Ground-state bootstrap of a circuit of four Josephson junctions on three islands

Superconducting islands 1, 2 and 3 and the ground, 0, are joined by the junctions 1–0, 1–3 (flux phase π), 2–3 and 3–0 (area 0.5). A junction of the default area, 1, has capacitance C and Josephson energy 0.5, in units of e²/2C. A further capacitance C joins 2–0. H = 4nᵀc⁻¹n + V, where c is the capacitance matrix in units of C, nⱼ = −i ∂/∂φⱼ counts Cooper pairs, with no cut-off, and
  V = −0.5 cos φ₁ − 0.25 cos φ₃ + 0.5 cos(φ₁ − φ₃) − 0.5 cos(φ₂ − φ₃).
Bound the ground energy E₀ on both sides.

Bounds, including derived ones, are rounded outwards (lower ones down, upper ones up). Gaps and growth factors come from the printed numbers.

Here c = [2, 0, −1; 0, 2, −1; −1, −1, 2.5], so the charging energy is (8n₁² + 4n₁n₂ + 8n₁n₃ + 8n₂² + 8n₂n₃ + 8n₃²)/3. The ground state is invariant under (φ₁, φ₂, φ₃) → (−φ₁, −φ₂, −φ₃). For an angle θ, write i[H, θ] = 2κm with [θ, m] = i, and V′ = i[m, V]. The stationarity of m sin tθ is the recursion 2κt⟨m cos tθ m⟩ = ⟨V′ sin tθ⟩ − ½κt³⟨cos tθ⟩. For instance, at t = 1:
  θ = φ₁: κ = 8/3, m = n₁ + 0.25n₂ + 0.5n₃, V′ = 0.5 sin φ₁ + 0.125 sin φ₃ − 0.25 sin(φ₁ − φ₃) − 0.125 sin(φ₂ − φ₃)
    ⟨m cos θ m⟩ = (12 − 64⟨cos φ₁⟩ − 6⟨cos φ₃⟩ − 12⟨cos 2φ₁⟩ − 3⟨cos(φ₁ + φ₃)⟩ + 3⟨cos(φ₁ − φ₃)⟩ + 6⟨cos(2φ₁ − φ₃)⟩ + 3⟨cos(φ₁ + φ₂ − φ₃)⟩ − 3⟨cos(φ₁ − φ₂ + φ₃)⟩)/256
  θ = φ₁ − φ₃: κ = 8/3, m = 0.5n₁ − 0.25n₂ − 0.5n₃, V′ = 0.25 sin φ₁ − 0.125 sin φ₃ − 0.5 sin(φ₁ − φ₃) + 0.125 sin(φ₂ − φ₃)
    ⟨m cos θ m⟩ = (−12 + 3⟨cos φ₁⟩ + 6⟨cos φ₃⟩ − 64⟨cos(φ₁ − φ₃)⟩ + 3⟨cos(φ₁ − φ₂)⟩ − 6⟨cos(2φ₁ − φ₃)⟩ − 3⟨cos(φ₁ − 2φ₃)⟩ + 12⟨cos(2φ₁ − 2φ₃)⟩ − 3⟨cos(φ₁ + φ₂ − 2φ₃)⟩)/256

For a real periodic F, H is the local energy ε = (H exp F)/exp F plus a positive form in the operators ∂ⱼ − ∂ⱼF. Take
  F = 0.15 cos φ₁ + 0.07 cos φ₃ − 0.15 cos(φ₁ − φ₃) + 0.16 cos(φ₂ − φ₃)
  ∂₁F = −0.15 sin φ₁ + 0.15 sin(φ₁ − φ₃)
  ∂₂F = −0.16 sin(φ₂ − φ₃)
  ∂₃F = −0.07 sin φ₃ − 0.15 sin(φ₁ − φ₃) + 0.16 sin(φ₂ − φ₃)
  ε = (−755 − 645 cos φ₁ − 112 cos φ₂ − 250 cos φ₃ + 225 cos 2φ₁ + 105 cos(φ₁ + φ₃) + 645 cos(φ₁ − φ₃) + 120 cos(φ₁ − φ₂) − 550 cos(φ₂ − φ₃) + 49 cos 2φ₃ − 225 cos(2φ₁ − φ₃) − 120 cos(φ₁ + φ₂ − φ₃) − 105 cos(φ₁ − 2φ₃) + 120 cos(φ₁ − φ₂ + φ₃) + 112 cos(φ₂ − 2φ₃) + 225 cos(2φ₁ − 2φ₃) − 120 cos(φ₁ + φ₂ − 2φ₃) + 256 cos(2φ₂ − 2φ₃))/7500
A sum of squares proves ε ≥ −0.28, so E₀ ≥ −0.28.

At level L, an operator O combines products of up to L of V's exponentials, and of up to L − 1 with one nⱼ. Every state has ⟨O†O⟩ ≥ 0, and the ground state is stationary and has ⟨O†[H, O]⟩ ≥ 0 too. The least and greatest ⟨H⟩ that they allow bound E₀, by exactly checked semidefinite duals. The gap is from the lower bound to the best trial energy, relative to the energy gained from V, −E₀ ≈ 0.139.

L | operators | lower, from ⟨O†O⟩ alone | lower | upper | gap | seconds
1 | 12 | −0.248 | −0.158 | none | 0.14 | 0.1
2 | 62 | −0.13963 | −0.138758 | 2.096 | 2.1×10⁻⁴ | 7

Trial states give E₀ ≤ −0.051 (a product state) and E₀ ≤ −0.138729 (all |nⱼ| ≤ 9). The bootstrap's upper bound can't pass about 0.66, the ground energy with n shifted by (0.5, 0.5, 0), whose commutators are the same. With constraints left out at level 2:

restriction | lower | distance from the best trial energy grows by
only multiples of one term's angle | −0.13899 | ×9.0
no product of two exponentials | −0.1406 | ×65
no new operator uses φ₁ | −0.1411 | ×82
no new operator uses φ₁ − φ₃ | −0.1411 | ×82
no new operator uses φ₃ | −0.13924 | ×18

The constraints bound other means too. The last two columns are uncertified.

mean of | certified at level 2, with ⟨H⟩ ≤ the trial energy | an optimum of ⟨O†O⟩ ≥ 0 at level 1 | product state
cos φ₁ | [0.1600, 0.1618] | 0.26 | 0.17
cos(φ₁ − φ₃) | [−0.1618, −0.1600] | −0.26 | 0.011
cos(φ₂ − φ₃) | [0.1821, 0.1838] | 0.31 | 0.00076
cos φ₃ | [0.0454, 0.0473] | 0.049 | 0.064
n₁² | [0.02810, 0.02848] | 0.043 | 0.015
n₁n₂ | [−0.00005, 0.00005] | 0 within 10⁻⁴ | 0 within 10⁻⁴
n₃² | [0.03245, 0.03286] | 0.043 | 0.0020

O = 0.8 sin φ₁ − sin φ₃ + 0.8 sin(φ₁ − φ₃) + 0.1 sin(φ₂ − φ₃) has zero mean, ⟨O[H, O]⟩ ≤ 3.416 and ⟨O²⟩ ≥ 1.451, so E₁ − E₀ ≤ 2.355 (diagonalization gives 2.250). With a flux phase of 0 on junction 1–3 instead, level 2 and a trial state put E₀ in [−0.16372, −0.16363], lower by at least 0.0248. Second-order perturbation theory gives −0.1523, which is provably too low.